9 to 17 fermions held together by a power-law potential in one dimension

N identical fermions move in the one-dimensional continuum at zero total momentum, with H = Σpᵢ²/2m + Σv(rᵢⱼ) over all pairs and v(r) = r⁴. Units are ħ = m = 1. They have three spin states. Bound the bottom E of the spectrum when these hold 3 + 3 + 3, 4 + 4 + 4, 5 + 5 + 4 or 6 + 6 + 5 particles.

Bounds are rounded outwards (lower ones down, upper ones up), with each boson energy in the summary rounded up. Gaps come from the printed numbers.

Pairs. At zero total momentum H is the sum over pairs of ap² + v with a = 2/N (Hall–Post), so an even pair is above that operator's lowest even level, and an odd pair above its lowest odd one. Even pairs outnumber odd ones by at most Σ(column − row) over the Young diagram whose columns are the spin populations.
Stars. H is also half the sum, over each choice of a central particle, of the others moving independently around it in ap² + v with a = 1/(N − 1) (Lévy-Leblond). They must fill its levels by Pauli's rule. Let Fₙ be the sum of the lowest n, and F′ₙ the same for particles that must vanish at the centre, which see each odd level twice. A spin state with n particles then contributes [(N − n)Fₙ + nF′ₙ₋₁]/2.
Upper bounds come from determinants of oscillator orbitals, the lowest being exp(−r²/2s). With Q quanta, their internal kinetic energy is (Q + (1/2)(N − 1))/2s, and their potential energy is a sum of Talmi integrals Iₖ, the means of v in the densities r²ᵏ exp(−r²/2s). As v is convex in r², any tangent α + λr² lies below it, and that solvable problem bounds E from the same side (envelope theory).

N = 3 + 3 + 3. At a = 2/9 the even and odd levels are at least 0.389 and 1.394. The diagram gives 0, so at least 18 of the 36 pairs are odd, and E ≥ 18 × 0.389 + 18 × 1.394 ≥ 32.09. At a = 1/8 the lowest states are at or above 0.265, 0.949, 1.863 and 2.911, so E ≥ 9 F₃ + 4.5 F′₂ = 9 × 3.077 + 4.5 × 1.898 ≥ 36.23. The determinant has Q = 9 and ⟨H⟩ = 6.5/s + (963/64)I₀ + (225/16)I₁ − (27/32)I₂ + (45/16)I₃ + (315/64)I₄. At s = 0.154, I₀, I₁, … ≈ 0.07115, 0.3557, 0.8301, 1.494, 2.348, so ⟨H⟩ ≈ 42.21 + 21.13 and E ≤ 63.34. The tangent at r = 0.815 has α ≈ −0.44119 and λ ≈ 1.3284, so E ≥ 36α + 13√(18λ) ≥ 47.68.

N = 4 + 4 + 4. At a = 1/6 the even and odd levels are at least 0.321 and 1.150. The diagram gives −6, so at least 36 of the 66 pairs are odd, and E ≥ 30 × 0.321 + 36 × 1.150 ≥ 51.03. At a = 1/11 the lowest states are at or above 0.214, 0.768, 1.507, 2.354 and 3.287, so E ≥ 12 F₄ + 6 F′₃ = 12 × 4.843 + 6 × 3.890 ≥ 81.45. The determinant has Q = 18 and ⟨H⟩ ≈ 11.75/s + 2844 s². At s = 0.127, ⟨H⟩ ≈ 92.520 + 45.871 and E ≤ 138.40. The tangent at r = 0.852 has α ≈ −0.52694 and λ ≈ 1.4518, so E ≥ 66α + 23.5√(24λ) ≥ 103.93.

N = 5 + 5 + 4. At a = 1/7 the even and odd levels are at least 0.289 and 1.038. The diagram gives −13, so at least 52 of the 91 pairs are odd, and E ≥ 39 × 0.289 + 52 × 1.038 ≥ 65.24. At a = 1/13 the lowest states are at or above 0.191, 0.687, 1.348, 2.106, 2.941 and 3.841, so E ≥ 9 F₅ + 5 F′₄ + 5 F₄ + 2 F′₃ = 9 × 7.273 + 5 × 5.586 + 5 × 4.332 + 2 × 3.480 ≥ 122.00. The determinant has Q = 26 and ⟨H⟩ ≈ 16.25/s + 5415 s². At s = 0.114, ⟨H⟩ ≈ 142.544 + 70.373 and E ≤ 212.92. The tangent at r = 0.874 has α ≈ −0.58351 and λ ≈ 1.5278, so E ≥ 91α + 32.5√(28λ) ≥ 159.46.

N = 6 + 6 + 5. At a = 2/17 the even and odd levels are at least 0.2545 and 0.9122. The diagram gives −24, so at least 80 of the 136 pairs are odd, and E ≥ 56 × 0.2545 + 80 × 0.9122 ≥ 87.2. At a = 1/16 the lowest states are at or above 0.1669, 0.5984, 1.1741, 1.8339, 2.5610, 3.3448 and 4.1779, so E ≥ 11 F₆ + 6 F′₅ + 6 F₅ + 2.5 F′₄ = 11 × 9.6791 + 6 × 8.2094 + 6 × 6.3343 + 2.5 × 4.8646 ≥ 205.8. The determinant has Q = 40 and ⟨H⟩ ≈ 24/s + 11718 s². At s = 0.101, ⟨H⟩ ≈ 237.62 + 119.54 and E ≤ 357.2. The tangent at r = 0.9 has α ≈ −0.6561 and λ ≈ 1.620, so E ≥ 136α + 48√(34λ) ≥ 267.0.

Summary. The first bound puts every pair in the even level. The gap is between the best lower bound and the upper one, relative to the trial state's kinetic energy.
N | no Pauli rule | parity | stars | envelope | upper bound | gap
3 + 3 + 3 | 14.00 | 32.09 | 36.23 | 47.68 | 63.34 | 37% (envelope)
4 + 4 + 4 | 21.18 | 51.03 | 81.45 | 103.93 | 138.40 | 37% (envelope)
5 + 5 + 4 | 26.29 | 65.24 | 122.00 | 159.46 | 212.92 | 38% (envelope)
6 + 6 + 5 | 34.6 | 87.2 | 205.8 | 267.0 | 357.2 | 38% (envelope)
Subtracting the energy of a Gaussian state of as many bosons proves that antisymmetry costs at least 47.68 − 14.29 = 33.39 for N = 9, 103.93 − 21.63 = 82.30 for N = 12, 159.46 − 26.90 = 132.56 for N = 14 and 267.0 − 35.4 = 231.6 for N = 17.